Choosing N-representability conditions beyond P, Q and G: 7 electrons in 6 orbitals of the radical CCC[O] with its C3–O bond stretched to 1.80 Å

The radical C₃H₇O (SMILES CCC[O], with its heavy atoms numbered from the left), with its C3–O bond stretched from 1.31 to 1.80 Å. Its heavy atoms lie in the xy plane. Bond lengths in Å: C3–H10 1.12. We keep 7 electrons in 6 atom-centred combinations of ROHF/6-31G* orbitals of the doublet, and freeze the other 26. They are 1 = sp(C3→H10), 2 = s(H10), 3 = sp(C3→O), 4 = sp(O→C3), 5 = p(O), 6 = pz(O).

H = Σ h_pq E_pq + ½ Σ (pq|rs)(E_pq E_rs − δ_qr E_ps), where E_pq = a_p†a_q + b_p†b_q, and a and b annihilate up and down electrons. Our bounds are for this finite model, defined by these rounded integrals, with h_pq = h_qp, (pq|rs) = (qp|rs) = (rs|pq) and all others zero. Repulsion integrals under 2 were replaced by their mean field. All energies are in millihartree.
h11 = −2615, h22 = −2066, h33 = −2755, h44 = −3842, h55 = −3574, h66 = −3613, h12 = −396, h13 = −188, h14 = −1, h15 = −16, h16 = 31, h23 = −28, h24 = −15, h25 = 2, h34 = −197, h35 = −7, h36 = 7, h45 = −13, h46 = 12
(11|11) = 804, (11|22) = 489, (11|33) = 617, (11|44) = 314, (11|55) = 271, (11|66) = 272, (22|22) = 808, (22|33) = 361, (22|44) = 227, (22|55) = 208, (22|66) = 209, (33|33) = 698, (33|44) = 406, (33|55) = 337, (33|66) = 337, (44|44) = 884, (44|55) = 729, (44|66) = 742, (55|55) = 776, (55|66) = 712, (66|66) = 805
(12|12) = 14, (13|13) = 61, (14|14) = 2, (23|23) = 6, (34|34) = 11, (35|35) = 3, (36|36) = 2, (45|45) = 53, (46|46) = 54, (56|56) = 39
(11|12) = 6, (11|13) = 17, (11|14) = 5, (11|15) = −7, (11|16) = 7, (11|34) = −11, (11|35) = 3, (11|36) = −4, (11|45) = 3, (11|46) = −4, (22|12) = 25, (22|13) = 7, (22|14) = 4, (22|15) = −3, (22|16) = 3, (22|23) = −26, (22|24) = −2, (22|34) = −4, (22|35) = 4, (22|36) = −4, (22|45) = 4, (22|46) = −5, (33|12) = −17, (33|13) = 28, (33|14) = 2, (33|23) = 13, (33|34) = 9, (44|12) = −4, (44|13) = 26, (44|14) = −9, (44|23) = 11, (44|24) = −2, (44|34) = −4, (44|45) = 3, (55|12) = −2, (55|13) = 21, (55|14) = −9, (55|16) = 3, (55|23) = 9, (55|25) = 2, (55|26) = −2, (55|34) = −10, (55|45) = 3, (66|12) = −2, (66|13) = 20, (66|14) = −9, (66|16) = 4, (66|23) = 9, (66|25) = 2, (66|26) = −2, (66|34) = −12, (66|45) = 2
(12|13) = 2, (12|23) = −3, (13|14) = −5, (13|16) = −2, (13|23) = −3, (13|34) = 6, (13|35) = 2, (13|36) = −3, (13|45) = 4, (13|46) = −6, (16|34) = −2

How cheaply can we bound the energy E of the lowest doublet to within 0.5? The variational 2-RDM (two-electron reduced density matrix) lower bound, or bootstrap, is a semidefinite program. Its unknowns are the one- and two-body moments (expectation values), and it minimizes ⟨H⟩ under conditions that the true state meets. The moments that it finds, the minimizer, need not be those of any state. They can be taken real, and averaged over spin rotations. For an open shell, averaging over rotations makes the program smaller but the bound weaker. We start with the sum rules ⟨N⟩ = 7, ⟨E_pq N⟩ = 7⟨E_pq⟩ and ⟨S²⟩ = ¾, and with ⟨O†O⟩ ≥ 0 for every O that removes two electrons (the P condition), adds two (Q) or moves one (G). At each step we try further conditions, going on to larger ones, up to a limit, if none gains much. We shortlist them by their results, and from that list keep the cheapest that meets the target, or else the cheapest that gains at least nine tenths as much as the best.

For orbital 1, say, α1 = a1†a1, β1 = b1†b1, α1′ = 1 − α1, n1 = E11, m1 = 2 − n1, q1 = n1 − 1, S1 is its spin, and s1 projects on single occupation. A configuration lists the number of electrons in each orbital. The upper bound comes from a trial state, here the lowest doublet eigenvector, at −13954.03. Its main configurations, with their weights rounded down, are 111121 35.5%, 110221 18.9%, 201121 14.5%, 021121 9.9%, 200221 9.2%, 020221 4.3%. Numbers are computed in floating point unless they are called proved. Proved bounds are rounded outwards. Unproved energies and gains can be off by 1 in their last digit, as we round them so that they add up. Working uses the printed numbers, an expectation value given without working uses the unrounded moments, and a 0 may be a small number rounded.

Step 1. P, Q and G give −13961.25, which leaves a gap of 7.22. We show a few of the moments, rounded, in units of 10⁻⁴. We mostly pick ones that differ a lot from the trial state's, or that a test below depends on.
moment | meaning | trial state | minimizer
m5 | holes in p(O) | 86 | 359
q6 | excess electrons in pz(O) | 77 | 334
s6 | pz(O) singly occupied | 9895 | 9627
S3·S4 | spin correlation of sp(C3→O) and sp(O→C3) | −4467 | −4573
S4·S6 | spin correlation of sp(O→C3) and pz(O) | 546 | 761
E61 | an electron from sp(C3→H10) to pz(O) | −665 | −836
E31² | a pair from sp(C3→H10) to sp(C3→O) | −77 | −209
Against the trial state, the minimizer changes the terms of H that move no electrons by −11.3. Among the others, it saves most on moving an electron from sp(C3→H10) to pz(O) (−1.7), then a pair from sp(C3→H10) to sp(C3→O) (−0.8), then a pair from p(O) to sp(O→C3) (−0.7).

Erdahl's T1 condition is ⟨O†O + OO†⟩ ≥ 0 for any sum O of products of three annihilators. The three-body terms cancel. T2 is like T1, but for products of a creator followed by two annihilators. The negative eigenvalues of the whole T1 matrix, over spin orbitals, add up to −1167 in those units, with most weight on products of the orbitals 346 (16%), 123 (14%), 124 (9%) and 334 (7%). Those of T2 add up to −5524, led by 4†34 (6%), 3†34 (6%), 6†34 (5%) and 4†46 (5%).

To find the numbered tests, we scan thousands of simple inequalities at the minimizer, and pick a few that it breaks, favouring short ones with a large estimated gain. For contrast, we sometimes add one that it meets.

(1) This tests the spins and occupations of sp(C3→O), sp(O→C3) and pz(O) with the T2 operators u = a6†a3a4 and v = b6†b3a4, writing (u,v) for ⟨u†v + vu†⟩.
(u,u) = ⟨α3α4α6′ + α3′α4′α6⟩ = ⟨¼ + ¼ q3q4 − ¼ q3q6 − ¼ q4q6 + ⅓ S3·S4 − ⅓ S3·S6 − ⅓ S4·S6⟩ = 2500 + ¼(−3840) − ¼(10) − ¼(17) + ⅓(−4573) − ⅓(−806) − ⅓(761) ≈ 23.9
(v,v) = ⟨β3α4β6′ + β3′α4′β6⟩ = ⟨¼ + ¼ q3q4 − ¼ q3q6 − ¼ q4q6 − ⅓ S3·S4 − ⅓ S3·S6 + ⅓ S4·S6⟩ = 2500 + ¼(−3840) − ¼(10) − ¼(17) − ⅓(−4573) − ⅓(−806) + ⅓(761) ≈ 3580
(u,v) = ⟨a3†b6†b3a6⟩ = ⟨−⅔ S3·S6⟩ = −⅔(−806) ≈ 537
For O = 7u − v, (O,O) = 49(23.9) + 3580 − 14(537) ≈ −2767, which is impossible. The trial state gives 585.

(2) W = 5 S3·S4 − 3 S4·S6 vanishes unless sp(O→C3) has an unpaired electron. If only orbital 3 has one too, W ≥ −15/4, and if only 6 has, W ≥ −¾. If both have, W is ½ in the quartet and −4 or 3 in the doublets. So W ≥ −4 s4.
⟨4 s4 + 5 S3·S4 − 3 S4·S6⟩ = 4(6150) + 5(−4573) − 3(761) = −548, which is impossible. The trial state gives 374.

T2′ extends T2 by letting each of its two squares add its own single annihilators, on any of the same orbitals, to O. Braces limit O to some orbitals. Three sets in braces give the orbitals for each of O's three factors. We can ask that a few orbitals have a positive reduced density matrix, with only the electron numbers and spins that the other orbitals can complete. Its higher moments are new unknowns, shared with any other condition on those orbitals.
A condition's cost is its number of Lagrange multipliers: one for an equation or inequality, and r(r + 1)/2 for each spin block with r rows, which makes 2034 for P, Q and G. Its least eigenvalue is that of its matrix at the current minimizer, in the moments' units, with a row for each distinct product of operators. Its gain is the rise in the bound when we add it and solve again. A density matrix has a row for each allowed state. Higher moments are chosen to make the least eigenvalue as large as possible, even where kept conditions share them.
To search for good orbitals for a type of condition, we estimate the gains of many choices, solve with up to three of the most promising, and list the best. Other candidates may just take the orbitals of a numbered test. In all we solve with 17 conditions, and list 7.
condition | cost | least eigenvalue | gain
(1) with any coefficients | 3 | −55 | 0.50
T2 on {5,6}†{4}{2,3} | 46 | −98 | 0.88
density matrix of {3,4,6} | 104 | −10 | 2.19
(2) for every choice of orbitals | 120 | – | 0.39
T1 on {3,4,5,6} | 220 | −83 | 0.90
T2′ on {2,3,4}†{6}{3,4} | 231 | −132 | 1.03
T1 on {2,3}{2,4}{1,2,3,6} | 238 | −89 | 1.61
We keep the density matrix of {3,4,6}, and the gap falls to 5.03.

Step 2.
moment | meaning | trial state | minimizer
m5 | holes in p(O) | 86 | 1800
q6 | excess electrons in pz(O) | 77 | 1743
S1·S4 | spin correlation of sp(C3→H10) and sp(O→C3) | −106 | −202
S2·S3 | spin correlation of s(H10) and sp(C3→O) | −110 | −223
E61 | an electron from sp(C3→H10) to pz(O) | −665 | −823

The negative eigenvalues of T1 add up to −1021, led by 123 (16%), 124 (9%), 125 (9%) and 126 (7%). Those of T2 add up to −4242, led by 4†12 (5%), 3†34 (4%), 3†12 (4%) and 4†34 (3%).

(3) X = q3 + q4, the electrons in sp(C3→O) and sp(O→C3) less 2, takes integer values, so X² ≥ X.
⟨X⟩ = ⟨q3 + q4⟩ = −2688 + 2715 = 27
⟨X²⟩ = ⟨2 − s3 − s4 + 2 q3q4⟩ = 20000 − 6099 − 6114 + 2(−3874) = 39
⟨½X(X − 1)⟩ = ½(39) − ½(27) = 6, so it holds. The trial state gives 25.7.

(4) An odd number of electrons in sp(C3→H10), s(H10) and sp(C3→O) leaves a net spin. With Y = q1 + q2 + q3 and T = S1 + S2 + S3, Y + 2Tz is odd, so its square is at least 1, and averaging over rotations gives 3Y² + 4T² ≥ 3.
⟨Y²⟩ = ⟨3 − s1 − s2 − s3 + 2 q1q2 + 2 q1q3 + 2 q2q3⟩ = 30000 − 5894 − 5953 − 6099 + 2(−4007) + 2(−599) + 2(464) = 3770
⟨T²⟩ = ⟨¾ s1 + ¾ s2 + ¾ s3 + 2 S1·S2 + 2 S1·S3 + 2 S2·S3⟩ = ¾(5894) + ¾(5953) + ¾(6099) + 2(−4393) + 2(204) + 2(−223) = 4635.5
⟨3Y² + 4T² − 3⟩ = 3(3770) + 4(4635.5) − 30000 = −148, which is impossible. The trial state gives 257.

(5) This tests the amplitude for moving an electron from sp(C3→O) to sp(O→C3) with the T2 operators u = b4†a1a2, v = b3†a1a2 and w = b4†a2a6.
(u,u) = ⟨α1α2β4′ + α1′α2′β4⟩ = ⟨¼ + ¼ q1q2 − ¼ q1q4 − ¼ q2q4 + ⅓ S1·S2 + ⅓ S1·S4 + ⅓ S2·S4⟩ = 0
(v,v) = ⟨α1α2β3′ + α1′α2′β3⟩ = ⟨¼ + ¼ q1q2 − ¼ q1q3 − ¼ q2q3 + ⅓ S1·S2 + ⅓ S1·S3 + ⅓ S2·S3⟩ = 62
(w,w) = ⟨α2β4′α6 + α2′β4α6′⟩ = ⟨¼ − ¼ q2q4 + ¼ q2q6 − ¼ q4q6 + ⅓ S2·S4 + ⅓ S2·S6 + ⅓ S4·S6⟩ = 2734
(u,v) = ⟨b4†b3 − b4†b3α1 − b4†b3α2⟩ = ⟨−⅙ E43 − ⅓ E43q1 − ⅓ E43q2 − ⅙ E13E41 − ⅙ E23E42⟩ = −37
(u,w) = ⟨−a6†a1α2 + a6†a1β4⟩ = ⟨⅙ E61 − ⅙ E61q2 + ⅓ E61q4 + ⅙ E21E62 + ⅙ E41E64⟩ = −70
(v,w) = ⟨a6†b3†b4a1⟩ = ⟨⅙ E31E64 + ⅓ E61E34⟩ = −274
For O = 12u + 8v + w, (O,O) = 144(0) + 64(62) + 2734 + 192(−37) + 24(−70) + 16(−274) = −6466, which is impossible. The trial state gives 2057. Mixing in 6466/8523 ≈ 76% of the trial state would repair it, so alone it can close at most that much of the gap.

We solve with 21 conditions, and list 10.
condition | cost | least eigenvalue | gain
(5) alone | 1 | – | 0.38
(5) with any coefficients | 6 | −31 | 0.39
density matrix of {1,2} | 15 | 0.51 | 0.00
(3) for every choice of orbitals | 15 | – | 0.00
(4) for every choice of orbitals | 20 | – | 0.03
T2 on {3,4}†{1,2}{1,2,6} | 157 | −37 | 0.77
T2′ on {4}†{1,2}{2,4,6} | 205 | −16 | 0.36
T1 on {1,2,3,4} | 220 | −30 | 0.70
T2 on {2,3,4}†{1,2}{1,2,6} | 345 | −38 | 0.90
T1 on {3,4}{1,2,3}{1,5,6} | 587 | −52 | 1.65
We keep T1 on {3,4}{1,2,3}{1,5,6}, and the gap falls to 3.38.

Step 3.
moment | meaning | trial state | minimizer
m5 | holes in p(O) | 86 | 1539
q6 | excess electrons in pz(O) | 77 | 1500
s6 | pz(O) singly occupied | 9895 | 8482
E61 | an electron from sp(C3→H10) to pz(O) | −665 | −786
E31² | a pair from sp(C3→H10) to sp(C3→O) | −77 | −178

The negative eigenvalues of T1 add up to −627, led by 125 (11%), 126 (11%), 334 (9%) and 344 (9%). Those of T2 add up to −2784, led by 6†34 (5%), 4†34 (5%), 3†34 (4%) and 4†12 (4%).

We solve with 13 conditions, and list 6.
condition | cost | least eigenvalue | gain
density matrix of {1,3,4} | 104 | −1.2 | 0.48
T2 on {1,2,5,6}†{3,4}{3,4} | 146 | −7.4 | 0.01
T1 on {1,3,4,5} | 220 | −24 | 0.49
density matrices of all pairs | 225 | 0.04 | 0.00
T1 on {3}{1,2,4,5,6}{2,3,4,5,6} | 490 | −31 | 0.76
T2′ on {3,4,6}†{1,3}{1,3,4} | 573 | −19 | 0.11
We keep T1 on {3}{1,2,4,5,6}{2,3,4,5,6}, and the gap falls to 2.62.

Step 4.
moment | meaning | trial state | minimizer
m5 | holes in p(O) | 86 | 1232
q6 | excess electrons in pz(O) | 77 | 1207
s6 | pz(O) singly occupied | 9895 | 8776
E31 | an electron from sp(C3→H10) to sp(C3→O) | 389 | 428
E61 | an electron from sp(C3→H10) to pz(O) | −665 | −789
Against the trial state, the minimizer changes the terms of H that move no electrons by −4.01. Among the others, it saves most on moving an electron from sp(C3→H10) to pz(O) (−1.22), then an electron from sp(C3→H10) to sp(C3→O) (−0.60), then a pair from sp(C3→H10) to sp(C3→O) (−0.39).

The negative eigenvalues of T1 add up to −585, led by 126 (19%), 125 (10%), 124 (6%) and 234 (5%). Those of T2 add up to −2431, led by 6†34 (6%), 3†12 (3%), 3†36 (3%) and 1†34 (3%).

We solve with 29 conditions, and list 12. From a long list like this one we also drop some at random, but never the best of all.
condition | cost | least eigenvalue | gain
density matrix of {1,2,3} | 104 | −0.22 | 0.06
T1 on {1}{1,2,3}{2,3,5,6} | 151 | −11 | 0.35
T1 on {1,3,4,5} | 220 | −1.1 | 0.00
density matrices of all pairs | 225 | 0.12 | 0.00
density matrices of {1,2,3}, {1,2,4}, {1,2,5} and {1,2,6} | 416 | −1.8 | 0.14
T2′ on {3,4,6}†{1,4}{3,4} | 480 | −22 | 0.04
T2 on {3,4,5,6}†{1,3}{3,4} | 484 | −25 | 0.05
density matrix of {1,3,4,6} | 846 | −1.2 | 0.64
T1 on {1,2,3,5,6} | 875 | −31 | 0.57
T2 on {3,4,5,6}†{3,4}{1,2,3,4} | 1386 | −34 | 0.07
all of T1 | 2695 | −44 | 1.29
T2′ on {1,3,4,5,6}†{1,3,4}{1,4,6} | 3705 | −35 | 0.37
The last addition has cut the gain of T1 on {1,3,4,5} from 0.49 to 0.00. We keep all of T1, and the gap falls to 1.33.

Step 5.
moment | meaning | trial state | minimizer
m5 | holes in p(O) | 86 | 851
q6 | excess electrons in pz(O) | 77 | 831
s6 | pz(O) singly occupied | 9895 | 9149
E31 | an electron from sp(C3→H10) to sp(C3→O) | 389 | 404
E61 | an electron from sp(C3→H10) to pz(O) | −665 | −740

The negative eigenvalues of T2 add up to −370, led by 2†12 (7%), 1†12 (6%), 3†36 (5%) and 4†46 (5%).

We solve with 8 conditions, and list 5.
condition | cost | least eigenvalue | gain
density matrices of all pairs | 225 | 0.08 | 0.00
density matrix of {1,3,4,6} | 846 | −0.26 | 0.38
T2′ on {1,3,4,6} | 2928 | −10 | 0.11
T2′ on {1,2,3,4,5}†{1,3,4}{2,3,4} | 3705 | −4.1 | 0.03
T2′ on {1,3,4,5,6}†{1,3,4,6}{3,4,5,6} | 9150 | −37 | 0.59
We keep T2′ on {1,3,4,5,6}†{1,3,4,6}{3,4,5,6}, and the gap falls to 0.74.

Step 6.
moment | meaning | trial state | minimizer
m5 | holes in p(O) | 86 | 204
q6 | excess electrons in pz(O) | 77 | 200
s6 | pz(O) singly occupied | 9895 | 9773
E61 | an electron from sp(C3→H10) to pz(O) | −665 | −728
E45² | a pair from p(O) to sp(O→C3) | −74 | −111

The negative eigenvalues of T2 add up to −242, led by 2†12 (12%), 1†12 (10%), 1†22 (7%) and 2†11 (6%).

The Brillouin conditions are ⟨[H, E_pq]⟩ = 0, which holds in any eigenstate.
condition | cost | least eigenvalue | gain
Brillouin conditions | 15 | – | 0.00
density matrix of {1,3,4,6} | 846 | −0.09 | 0.06
T2 on {1,2,3,4,5,6}†{1,2,3,4}{1,2,3,4} | 5322 | −4.0 | 0.02
T2′ on {1,2,3,4}†{1,2,3}{1,2,4,5,6} | 7962 | −7.7 | 0.16
T2′ on {1,2,3,5,6} | 10455 | −41 | 0.18
T2′ on {1,2,3,4,6}†{1,2,3,5,6}{1,2,3,4,5,6} | 20428 | −29 | 0.44
We keep T2′ on {1,2,3,4,6}†{1,2,3,5,6}{1,2,3,4,5,6}, and the gap falls to 0.30.

These six additions cost 33454, and meet the target. Leaving out each addition in turn would lose 0.00, 0.00, 0.00, 0.02, 0.14 and 0.44. So T2′ on {1,3,4,5,6}†{1,3,4,6}{3,4,5,6}, the costliest that the target can spare, could now be dropped, which would save 9150 and leave a gap of 0.44. For comparison, P, Q and G would leave 1.73 with all of T1 at a cost of 2695, or 0.19 with all of T2′ at a cost of 30201.

For the member of the multiplet with Sz = S, which S₊ annihilates, instead of the average over rotations, P, Q and G alone would cost 5772 and leave an energy gap of 3.21.

For the conditions that we kept, the Lagrange multipliers write H as a constant plus terms with nonnegative expectation values (a sum-of-squares certificate, too long to print). Rounding them and the trial state, checking in exact arithmetic and rounding the result outwards proves −13954.33 ≤ E ≤ −13954.02.
Evaluating the certificate in the trial state shows where the remaining gap is, rounded so as to add up: 0.01 in P, 0.03 in Q, 0.07 in G, 0.02 in all of T1, 0.03 in T2′ on {1,3,4,5,6}†{1,3,4,6}{3,4,5,6} and 0.14 in T2′ on {1,2,3,4,6}†{1,2,3,5,6}{1,2,3,4,5,6}. The other conditions have under 0.01 each.